Intermediate Hamiltonians for a spiked oscillator

In the continuum in three dimensions, H = −∇² + V(r) (ħ = 1, mass ½), with V(r) = r² + 0.1/√r. Bound the lowest level E with ℓ = 2 and with ℓ = 3, by splitting off a solvable harmonic Hamiltonian H₀ and projecting the rest on N functions. Errors, in brackets, are relative to the kinetic energy.

Bounds are rounded outwards (lower ones down, upper ones up). Errors come from the printed numbers; those marked "under" are worst cases, rounded up.

Write H = H₀ + W with W > 0. By Cauchy–Schwarz, W ≥ Σ|i⟩(B⁻¹)ᵢⱼ⟨j| for any N functions, where Bᵢⱼ = ⟨i|1/W|j⟩. Bazley takes H₀'s lowest eigenstates, so the levels are bounded below by those of an N×N matrix, but capped at the first level of H₀ that is left out. Ritz's upper bound uses ⟨i|W|j⟩ in place of B⁻¹. Integrals and eigenvalues are enclosed in interval arithmetic, and errors are measured from the middle of a validated node count's interval. The tables give that matrix's lowest eigenvalue, the cap, and the resulting bounds.

For ℓ = 2, 7.07667817 < E < 7.07667818, with a kinetic energy near 3.49, and the next level is between 11.072579 and 11.072580, with a kinetic energy near 5.49. The base potential r² leaves W = 0.1/√r. H₀'s levels begin 7, 11 and 15, and its first two reduced radial functions are r³e^(−r²/2) and (1 − 2r²/7)r³e^(−r²/2). In the first, ⟨1/W⟩ ≈ 13.30882, whose inverse 0.0751381 replaces ⟨W⟩ ≈ 0.0767074. For N = 2, with normalized functions, B ≈ [[13.30882, −1.778466], [−1.778466, 14.49711]] and B⁻¹ ≈ [[0.0763904, 0.00937137], [0.00937137, 0.0701289]].
N | matrix's lowest | cap | lower | Ritz | lower, next level
1 | 7.07514 | 11 | 7.0751 (0.045%) | 7.076708 (0.00085%) | 11.000 (1.3%)
2 | 7.076368 | 15 | 7.07636 (0.0091%) | 7.0766812 (0.000087%) | 11.0701 (0.045%)
3 | 7.0765698 | 19 | 7.07656 (0.0034%) | 7.07667889 (0.000020%) | 11.07196 (0.011%)
4 | 7.0766288 | 23 | 7.076628 (0.0014%) | 7.07667843 (7.3×10⁻⁶%) | 11.07233 (0.0045%)
6 | 7.0766626 | 31 | 7.076662 (0.00046%) | 7.076678232 (1.6×10⁻⁶%) | 11.072512 (0.0012%)

Lowering the base to r² − 6 makes W more nearly constant, but lowers the caps. In its lowest state, ⟨1/W⟩ ≈ 0.1645633977, whose inverse 6.07668542 replaces ⟨W⟩ ≈ 6.0767074. For N = 2, with normalized functions, B ≈ [[0.1645633977, −0.0002774358030], [−0.0002774358030, 0.1646755756]] and B⁻¹ ≈ [[6.07670268, 0.0102376742], [0.0102376742, 6.07256320]].
N | matrix's lowest | cap | lower | Ritz | lower, next level
1 | 7.07668542 | 5 | 5.00 (60%) | 7.076708 (0.00085%) | 5.00 (111%)
2 | 7.07667645 | 9 | 7.0766764 (0.000051%) | 7.0766812 (0.000087%) | 9.00 (38%)
3 | 7.07667716 | 13 | 7.0766771 (0.000031%) | 7.07667889 (0.000020%) | 11.0725762 (0.000060%)
The cap sets the lower bound on E at N = 1.
The lowered base gives the better lower bound on E at N = 2 and 3.

For ℓ = 3, 9.07120915 < E < 9.07120916, with a kinetic energy near 4.49, and the next level is between 13.068247 and 13.068248, with a kinetic energy near 6.49. With the base r², H₀'s levels begin 9, 13 and 17, and its first two reduced radial functions are r⁴e^(−r²/2) and (1 − 2r²/9)r⁴e^(−r²/2). In the first, ⟨1/W⟩ ≈ 14.25945, whose inverse 0.0701289 replaces ⟨W⟩ ≈ 0.0712283. For N = 2, with normalized functions, B ≈ [[14.25945, −1.680492], [−1.680492, 15.24969]] and B⁻¹ ≈ [[0.0710517, 0.00782978], [0.00782978, 0.0664379]].
N | matrix's lowest | cap | lower | Ritz | lower, next level
1 | 9.07013 | 13 | 9.0701 (0.025%) | 9.071229 (0.00044%) | 13.000 (1.1%)
2 | 9.071036 | 17 | 9.07103 (0.0040%) | 9.0712107 (0.000034%) | 13.0664 (0.028%)
3 | 9.0711590 | 21 | 9.071159 (0.0011%) | 9.07120946 (6.8×10⁻⁶%) | 13.06787 (0.0058%)
4 | 9.0711897 | 25 | 9.071189 (0.00045%) | 9.071209247 (2.0×10⁻⁶%) | 13.06812 (0.0020%)
6 | 9.07120442 | 33 | 9.0712044 (0.00011%) | 9.071209172 (under 5×10⁻⁷%) | 13.068220 (0.00042%)

Lowering the base to r² − 6 makes W more nearly constant, but lowers the caps. In its lowest state, ⟨1/W⟩ ≈ 0.1647116934, whose inverse 6.07121437 replaces ⟨W⟩ ≈ 6.0712283. For N = 2, with normalized functions, B ≈ [[0.16471169339, −0.00022764928174], [−0.00022764928174, 0.16479281907]] and B⁻¹ ≈ [[6.071225963, 0.008386956650], [0.008386956650, 6.068237165]].
N | matrix's lowest | cap | lower | Ritz | lower, next level
1 | 9.07121437 | 7 | 7.00 (46%) | 9.071229 (0.00044%) | 7.00 (94%)
2 | 9.071208365 | 11 | 9.07120836 (0.000018%) | 9.0712107 (0.000034%) | 11.00 (32%)
3 | 9.071208756 | 15 | 9.07120875 (9.0×10⁻⁶%) | 9.07120946 (6.8×10⁻⁶%) | 13.0682453 (under 0.00005%)
The cap sets the lower bound on E at N = 1.
The lowered base gives the better lower bound on E at N = 2 and 3.